Inner projections for two electrons in a one-dimensional trap, with truncated Coulomb repulsion

Two electrons in ℝ have H = ½(p₁² + p₂² + r₁² + r₂²) + V in oscillator units, with V = 20/(2 + r) at distance r. E is the second level with odd relative parity (a triplet) and an unexcited centre of mass.

Bounds are rounded outwards (lower ones down, upper ones up). Gaps come from the printed numbers.

Write the state as f(r) times the free r exp(−r²/4). On f, H = 2 + K + V, and means ⟨…⟩ have the weight r² exp(−r²/2). Here Krᵏ = k rᵏ − k(k + 1) rᵏ⁻², so Kr² = −6 + 2r², Kr³ = −12r + 3r³, Kr⁴ = −20r² + 4r⁴ and Kr⁵ = −30r³ + 5r⁵. Its levels are 0, 2, 4, 6, 8, 10, … ⟨Krᵏ⟩ = 0 and ⟨r⟩ = μ = 2√(2/π) ≈ 1.595769 give ⟨r²⟩ = 3, ⟨r³⟩ = 4μ, ⟨r⁴⟩ = 15, ⟨r⁵⟩ = 24μ, ⟨r⁶⟩ = 105, ⟨r⁷⟩ = 192μ, ⟨r⁸⟩ = 945, ⟨r⁹⟩ = 1920μ, ⟨r¹⁰⟩ = 10395 and ⟨r¹¹⟩ = 23040μ.

Schwarz's inequality gives V ≥ |g⟩⟨g|/⟨g²/V⟩ for any g. Choosing g = (K − ε)f makes this weaker repulsion solvable: it lifts as many of K's levels above ε as the quadratic form G = ⟨fg⟩ + ⟨g²/V⟩ has negative directions. Try f = 1 − (1/3)r², with Kf = 2 − (2/3)r² and 1/V = (2 + r)/20:
⟨f²⟩ = ⟨1 − (2/3)r² + (1/9)r⁴⟩ = 1 − 2 + 5/3 = 2/3
⟨(2 + r)f²⟩ = ⟨2 + r − (4/3)r² − (2/3)r³ + (2/9)r⁴ + (1/9)r⁵⟩ = 4/3 + μ.
So G ≈ 0.146455(ε − 2)² − 0.666667(ε − 2), negative from 2.000 to 6.552. K's next level is 4, so this proves only E − 2 ≥ 4.

At ε = 6.759, three of four levels must be lifted:
f = 1 − 0.3675r² − 0.227r³ + 0.1552r⁴ − 0.0174r⁵
g = −4.554 + 2.724r − 1.3550675r² + 1.375293r³ − 0.4281968r⁴ + 0.0306066r⁵
⟨fg⟩ ≈ −0.7672
⟨g²/V⟩ ≈ 0.4798;
f = 1 − 0.6351r² − 1.006r³ + 0.866r⁴ − 0.1494r⁵
g = −2.9484 + 12.072r − 14.2975591r² + 8.263554r³ − 2.389294r⁴ + 0.2627946r⁵
⟨fg⟩ ≈ −0.7773
⟨g²/V⟩ ≈ 0.2633;
f = 1 + 0.484r² − 0.2585r³ + 0.04668r⁴ − 0.01914r⁵
g ≈ −9.663 + 3.102r − 3.23696r² + 1.5459r³ − 0.12879r⁴ + 0.0336673r⁵ (used unrounded)
⟨fg⟩ ≈ −13.182176
⟨g²/V⟩ ≈ 13.182065.
G ≈ [[−0.2874, 7.99×10⁻⁵, 1.98×10⁻⁵], [7.99×10⁻⁵, −0.5140, −1.49×10⁻⁵], [1.98×10⁻⁵, −1.49×10⁻⁵, −0.000111]] is negative definite, so E − 2 ≥ 6.759. Bazley's projection on 2, 3, 4, 8 and 16 of K's eigenfunctions gives 5.222, 6.000, 6.75870, 6.75886 and 6.758996.

Building f from the first n of 1, r², r³, …, with Rayleigh–Ritz in the same, encloses E − 2. Gaps are relative to V's shift of this level, about 4.76.
n | lower | upper | gap | time
3 | 5.99 | 6.82 | 17% | 10 ms
4 | 5.99 | 6.77 | 16% | 10 ms
6 | 6.7590389 | 6.7590482 | 0.00020% | 20 ms
8 | 6.75904486 | 6.75904534 | 1.0×10⁻⁵% | 40 ms
12 | 6.7590452407 | 6.7590452423 | 3.4×10⁻⁸% | 70 ms
So 8.7590452407 ≤ E ≤ 8.7590452423.